The first gap of a non-separable three-dimensional optical lattice, without searching the zone

An atom in the infinite continuum has H = −(∂x² + 0.75∂y² + 0.75∂z²) + V, of period 2π in each coordinate, with

V = −0.6 C₁ − 0.5 C₂ − 0.8 C₃ − 0.2 C₄ − 0.2 C₅ + 0.2 C₆ − 0.1 C₇
C₁ = cos x
C₂ = cos y
C₃ = cos z
C₄ = cos x cos z
C₅ = cos 2y
C₆ = cos 2y cos z
C₇ = cos y cos 2z

All quantities are dimensionless, and Eₙ(k) is the nth Bloch level. Bound Δ = min E₂(k) − max E₁(k).

Bounds are rounded outwards (lower ones down, upper ones up). Percentages and bounds on Δ come from the printed numbers.

First compare with separable potentials. For factors in [−1, 1], a product falls short of 1 by at most the sum of their shortfalls, and is at most the mean of their squares. Both bounds are exact at the origin:

−1 + cos x + cos z ≤ C₄ ≤ 1/2 + (1/4) cos 2x + (1/4) cos 2z
−1 + cos 2y + cos z ≤ C₆ ≤ 1/2 + (1/4) cos 4y + (1/4) cos 2z
−1 + cos y + cos 2z ≤ C₇ ≤ 1/2 + (1/4) cos 2y + (1/4) cos 4z
V ≥ V₋ = −0.35 − 0.6 cos x − 0.05 cos 2x − 0.5 cos y − 0.025 cos 2y − 0.6 cos z − 0.05 cos 2z − 0.025 cos 4z
V ≤ V₊ = 0.4 − 0.8 cos x − 0.6 cos y − 0.2 cos 2y + 0.05 cos 4y − cos z − 0.05 cos 2z

Their bands are sums of one-dimensional bands, whose edges are periodic or antiperiodic levels. Leaving out the constants:

axis | V₋: band 1 starts above | V₋: band 2 starts above | V₊: band 1 ends below
x | −0.164 | 0.505 | −0.215
y | −0.147 | 0.393 | −0.202
z | −0.204 | 0.425 | −0.446

So E₁ ≤ 0.4 − 0.215 − 0.202 − 0.446 = −0.463 and, exciting along y, E₂ ≥ −0.35 − 0.164 + 0.393 − 0.204 = −0.325. That proves Δ ≥ 0.138.

Next put walls at x, y, z = ±π. Every Bloch state is allowed by free (Neumann) walls, and every state within hard (Dirichlet) walls obeys any Bloch condition. So at all k, E₂ is at least the second free level N₂, and E₁ at most the first hard level D₁. The box's states separate by parity. Term by term V ≥ −(0.6×1 + 0.5×1 + 0.8×1 + 0.2×1 + 0.2×1 + 0.2×1 + 0.1×1) = −2.6, and subdividing the cell proves V ≥ v = −2.21.

The factor cosⁿ(x/2) vanishes on the walls, and has ⟨−∂x²⟩ = n²/(8n − 4) and ⟨cos hx⟩ = n!²/[(n − h)!(n + h)!]. The product with n = 2, 2 and 2 has kinetic energy 1/3 + 1/4 + 1/4, and ⟨C₁⟩ = 2/3, ⟨C₂⟩ = 2/3, ⟨C₃⟩ = 2/3, ⟨C₄⟩ = 4/9, ⟨C₅⟩ = 1/6, ⟨C₆⟩ = 1/9 and ⟨C₇⟩ = 1/9. So D₁ ≤ −0.544, which with the bound from V₋ gives Δ ≥ 0.219.

N₂ is the least of the second all-even free level and the other parities' lowest ones.

In large bases of sines and cosines, Ritz's method and a Schur complement, with V ≥ −2.21 on the omitted functions, give:

walls | first function | its energy | lowest level | second level
free | 1 | 0 | [−0.703, −0.702] | [0.307, 0.308]
free | sin(z/2) | 0.5875 | [0.141, 0.142] | –
free | sin(y/2) | 0.4375 | [−0.13332, −0.13331] | –
free | sin(x/2) | 0.55 | [0.055, 0.056] | –
free | sin(y/2) sin(z/2) | 1.025 | [0.708, 0.709] | –
free | sin(x/2) sin(z/2) | 1.0875 | [0.771, 0.772] | –
free | sin(x/2) sin(y/2) | 0.9875 | [0.623, 0.624] | –
free | sin(x/2) sin(y/2) sin(z/2) | 1.525 | [1.347, 1.348] | –
hard | cos(x/2) cos(y/2) cos(z/2) | −0.375 | [−0.59341, −0.59340] | –

So N₂ ≥ −0.13332, from the sin(y/2) level, D₁ ≤ −0.59340, and Δ ≥ 0.46008. Conversely, E₂ ≤ −0.13331 at k = (0, 1/2, 0) and E₁ ≥ −0.59341 at (1/2, 1/2, 1/2), so Δ ≤ 0.46010. Reflected in the walls, a box's states are Bloch states, and here the walls lose nothing within the precision. Smaller bases, with at least one function for each level, fall short of that upper bound on Δ as follows.

kinetic energy up to | free functions | N₂ ≥ | D₁ ≤ | Δ ≥ | relative shortfall | time
1 | 15 | −1.18 | −0.37 | −0.81 | 276% | 30 ms
2.5 | 40 | −0.19 | −0.52 | 0.33 | 28% | 73 ms
5 | 99 | −0.1341 | −0.5878 | 0.4537 | 1.4% | 32 ms
10 | 247 | −0.13332 | −0.59339 | 0.46007 | 0.0065% | 56 ms

Moving one pair of walls to 0 and 2π gives N₂ ≥ −0.65 and D₁ ≤ 0.121 for x; N₂ ≥ −0.662 and D₁ ≤ −0.065 for y; N₂ ≥ −0.687 and D₁ ≤ 0.257 for z. Each of these fails to separate the bands.